A Delsarte–Yudin test of the axes through an extended cyclic code of length 27 and dimension 4 over GF(3) as a ground state of 1/r⁴ on ℝP⁵³

N = 81 undirected axes in ℝ⁵⁴ act as classical particles. Two at an angle θ have the distance r = sin θ. The energy E sums 1/r⁴ over all 3240 pairs, and E₀ is its minimum. The candidate is the axes through the sequences of length 26 over GF(3) that obey the linear recurrence with characteristic polynomial z⁴ + z³ + 2z² + 2, each followed by its sum, with each symbol replaced by a vertex of an equilateral triangle centred at 0 and the whole vector normalized.

Bounds are rounded outwards (lower ones down, upper ones up). Unlike other decimals, differences from a bound (also as percentages) use its printed value.

Words that differ in w places have the inner product 1 − (1/18)w. The code is linear, and listing it gives each word's partners as 78 at w = 18, 2 at w = 27. For axes these inner products are squared.

With t = cos²θ, a pair has f(t) = 1/(1 − t)². The zonal polynomials of ℝP⁵³ are P₁ = (54t − 1)/53, P₂ = (3248t² − 336t + 3)/2915, P₃ = (14384t³ − 3480t² + 174t − 1)/11077, … Decimals are calculated from unrounded values, and then rounded.
t | partners n | f | P₁ | P₂ | P₃
0 | 78 | 1 | −1/53 | 3/2915 | −1/11077
1/4 | 2 | 16/9 | 25/106 | 122/2915 | 199/44308
So E/N = ½ Σ n f = 367/9. The candidate's structure factors S_k = 1 + Σ n P_k are S₁ = 0, S₂ = 3393/2915, S₃ = 22197/22154, so it's a 1-design. Any configuration's S_k are sums of squares, and for h = Σ c_k P_k,
2E/N = 81c₀ − h(1) + Σ n (f − h) + Σ_(k≥1) c_k S_k.
A bound needs h ≤ f and c₁, c₂, … ≥ 0.

Interpolating f at its own 0, 1/4, 1/4 gives Newton coefficients 1, 28/9, 176/27, and h = 5276/5103 + (44732/21141) P₁ + (32065/5481) P₂. It proves E₀/N ≥ 37.373, and misses the candidate by (c₂S₂)/2 ≈ 3.40.

With S₁ = 0 the 80 partners have the mean t = 1/160, so Jensen's inequality suggests a tangent nearby. At t = 1/100, f = 10000/9801 and f′ = 2.06122, so the tangent is h = 1.03786 + 2.02305 P₁. The slack f − h = (10000/970299)(t − 1/100)²(299 − 200t)/(1 − t)² is nonnegative on [0, 1). Hence E₀/N ≥ (81c₀ − h(1))/2 ≈ (81 × 1.03786 − 10000/3267)/2, and
40.502 ≤ E₀/N ≤ 40.778.

These bounds differ by 0.276, which is 33% of the 0.839 saved over random positions. Of the slack, 4.4% comes from t = 0 and 95.6% from t = 1/4.